Bottom of the lowest band, from local energies, in a tetragonal lattice with space group P422

A particle in the infinite continuum has H = −∇² + V, where

V = 0.8 C₁ + 0.5 C₂ − 0.3 C₃
C₁ = cos z
C₂ = cos x cos z + cos y cos z
C₃ = sin 2x sin y sin z − sin x sin 2y sin z

The coordinates are the phases bᵢ·r of the cell's reciprocal basis, so ∇² = ∂x² + ∂y² + 0.75∂z², with energies in units of ħ²b₁²/2m. Reciprocal vectors G = (h, j, l) have integer entries, and |G|² = h² + j² + 0.75l². Bound the least energy E₀, which is measured from V's mean.

Bounds are rounded outwards (lower ones down, upper ones up). Percentages come from the printed numbers.

Term by term V ≥ −(0.8×1 + 0.5×2 + 0.3×2) = −2.4, and subdividing the cell proves V ≥ v = −1.81. To improve on E₀ ≥ −1.81, write H = (∇ + ∇S)†·(∇ + ∇S) + ε, with S real and periodic. Here ε = V + ∇²S − |∇S|² is the local energy of exp(−S). The first term is nonnegative and annihilates exp(−S), so min ε ≤ E₀ ≤ max ε (Barta).

Build S from C₁, C₂ and C₃. Each symmetrized wave C below has −∇²C = tC, so its coefficient in ∇Cᵢ·∇Cⱼ is that in CᵢCⱼ times (tᵢ + tⱼ − t)/2.

wave | t | size at most
C₁ | 0.75 | 1
C₂ | 1.75 | 2
C₃ | 5.75 | 2
C₄ = cos x + cos y | 1 | 2
C₅ = cos x cos y | 2 | 1
C₆ = cos 2z | 3 | 1
C₇ = cos 2x + cos 2y | 4 | 2
C₈ = cos x cos 2z + cos y cos 2z | 4 | 2
C₉ = cos x cos y cos 2z | 5 | 1
C₁₀ = cos 2x cos 2z + cos 2y cos 2z | 7 | 2
C₁₁ = sin 2x sin y sin 2z − sin x sin 2y sin 2z | 8 | 2
C₁₂ = cos 3x cos y + cos x cos 3y | 10 | 2
C₁₃ = cos 3x cos y cos 2z + cos x cos 3y cos 2z | 13 | 2
C₁₄ = sin 3x sin y sin 2z − sin x sin 3y sin 2z | 13 | 2
C₁₅ = cos 4x + cos 4y | 16 | 2
C₁₆ = cos 3x cos 3y | 18 | 1
C₁₇ = cos 4x cos 2z + cos 4y cos 2z | 19 | 2
C₁₈ = cos 4x cos 2y + cos 2x cos 4y | 20 | 2
C₁₉ = cos 3x cos 3y cos 2z | 21 | 1
C₂₀ = cos 4x cos 2y cos 2z + cos 2x cos 4y cos 2z | 23 | 2

C₁² = 1/2 + (1/2) C₆, so |∇C₁|² = 3/8 − (3/8) C₆
C₁C₂ = (1/2) C₄ + (1/2) C₈, so ∇C₁·∇C₂ = (3/8) C₄ − (3/8) C₈
C₁C₃ = (1/2) C₁₁, so ∇C₁·∇C₃ = −(3/8) C₁₁
C₂² = 1/2 + C₅ + (1/2) C₆ + (1/4) C₇ + C₉ + (1/4) C₁₀, so |∇C₂|² = 7/8 + (3/4) C₅ + (1/8) C₆ − (1/16) C₇ − (3/4) C₉ − (7/16) C₁₀
C₂C₃ = (1/4) C₁₄, so ∇C₂·∇C₃ = −(11/16) C₁₄
C₃² = 1/4 − (1/4) C₅ − (1/4) C₆ − (1/8) C₇ + (1/4) C₉ + (1/8) C₁₀ + (1/4) C₁₂ − (1/4) C₁₃ − (1/8) C₁₅ − (1/4) C₁₆ + (1/8) C₁₇ + (1/8) C₁₈ + (1/4) C₁₉ − (1/8) C₂₀, so |∇C₃|² = 23/16 − (19/16) C₅ − (17/16) C₆ − (15/32) C₇ + (13/16) C₉ + (9/32) C₁₀ + (3/16) C₁₂ + (3/16) C₁₃ + (9/32) C₁₅ + (13/16) C₁₆ − (15/32) C₁₇ − (17/32) C₁₈ − (19/16) C₁₉ + (23/32) C₂₀

For S = s₁C₁ + s₂C₂ + s₃C₃, ε has mean −0.375 s₁² − 0.875 s₂² − 1.4375 s₃², and its terms include C₁ times 0.8 − 0.75 s₁, C₂ times 0.5 − 1.75 s₂ and C₃ times −0.3 − 5.75 s₃.

The coefficients 16/15, 2/7 and −6/115 would make ∇²S cancel V. Tuned for a term-by-term estimate, S = 0.28 C₂ − 0.052 C₃ gives
ε = −0.072487 + 0.8 C₁ + 0.01 C₂ − 0.001 C₃ − 0.055589 C₅ − 0.006927 C₆ + 0.0061675 C₇ + 0.056603 C₉ + 0.0335395 C₁₀ − 0.000507 C₁₂ − 0.000507 C₁₃ − 0.02002 C₁₄ − 0.0007605 C₁₅ − 0.002197 C₁₆ + 0.0012675 C₁₇ + 0.0014365 C₁₈ + 0.003211 C₁₉ − 0.0019435 C₂₀.
The waves add up to at most 1.0789 in size, so E₀ ≥ −1.152.

Tuned for the true minimum, S = 0.31 C₁ + 0.27 C₂ − 0.044 C₃ gives
ε = −0.102608 + 0.5675 C₁ + 0.0275 C₂ − 0.047 C₃ − 0.062775 C₄ − 0.052376 C₅ + 0.028982 C₆ + 0.00546375 C₇ + 0.062775 C₈ + 0.053102 C₉ + 0.03134925 C₁₀ − 0.01023 C₁₁ − 0.000363 C₁₂ − 0.000363 C₁₃ − 0.016335 C₁₄ − 0.0005445 C₁₅ − 0.001573 C₁₆ + 0.0009075 C₁₇ + 0.0010285 C₁₈ + 0.002299 C₁₉ − 0.0013915 C₂₀.
At (π/2, π/2, π), ε ≈ −0.713, and subdivision proves −0.721 ≤ ε ≤ 0.63 everywhere.

Since min ε is concave in S, it can be maximized numerically, and then proved by subdivision. The listed waves join S in order of their terms' sizes in the last ε above. The shortfall is measured from the upper end of −0.43550 ≤ E₀ ≤ −0.43549, which Ritz's method and a Schur complement give in 463 fully symmetric functions (the ground state is positive, so it has that symmetry).

waves in S | rounded coefficients of C₁, C₂, C₃ | E₀ ≥ | relative shortfall | time
C₁, C₂ and C₃ | 0.31, 0.27, −0.045 | −0.721 | 66% | 71 ms
+ C₄, C₈ | 0.68, 0.23, −0.043 | −0.545 | 25% | 0.6 s
+ C₅, C₉, C₁₀ | 0.67, 0.25, −0.042 | −0.542 | 24% | 0.7 s
+ C₆, C₇, C₁₁, C₁₄, C₂₀ | 0.76, 0.21, −0.046 | −0.479 | 10% | 0.7 s
+ C₁₂, C₁₃, C₁₅, C₁₆, C₁₇, C₁₈, C₁₉ | 0.76, 0.21, −0.046 | −0.472 | 8.4% | 0.7 s
+ 20 more from the previous row's ε | 0.88, 0.23, −0.051 | −0.4435 | 1.8% | 1.4 s

The dual of the first row minimizes the energy over densities subject only to the uncertainty relation ⟨−∇²⟩ ≥ (9/64) ⟨C₁⟩²/⟨3/8 − (3/8) C₆⟩ and those for other mixtures of C₁, C₂ and C₃. These means are uncertified:

mean of | relaxed density | ground state
C₁ | −0.73 | −0.67
C₂ | −0.85 | −0.46
C₃ | 0 | 0.016
−∇² | 0.28 | 0.34

Second-order perturbation theory gives −0.8²×(1/2)/0.75 − 0.5²×(1/2)/1.75 − 0.3²×(1/4)/5.75 ≈ −0.5020, which is provably too low, by about 15% of |E₀|.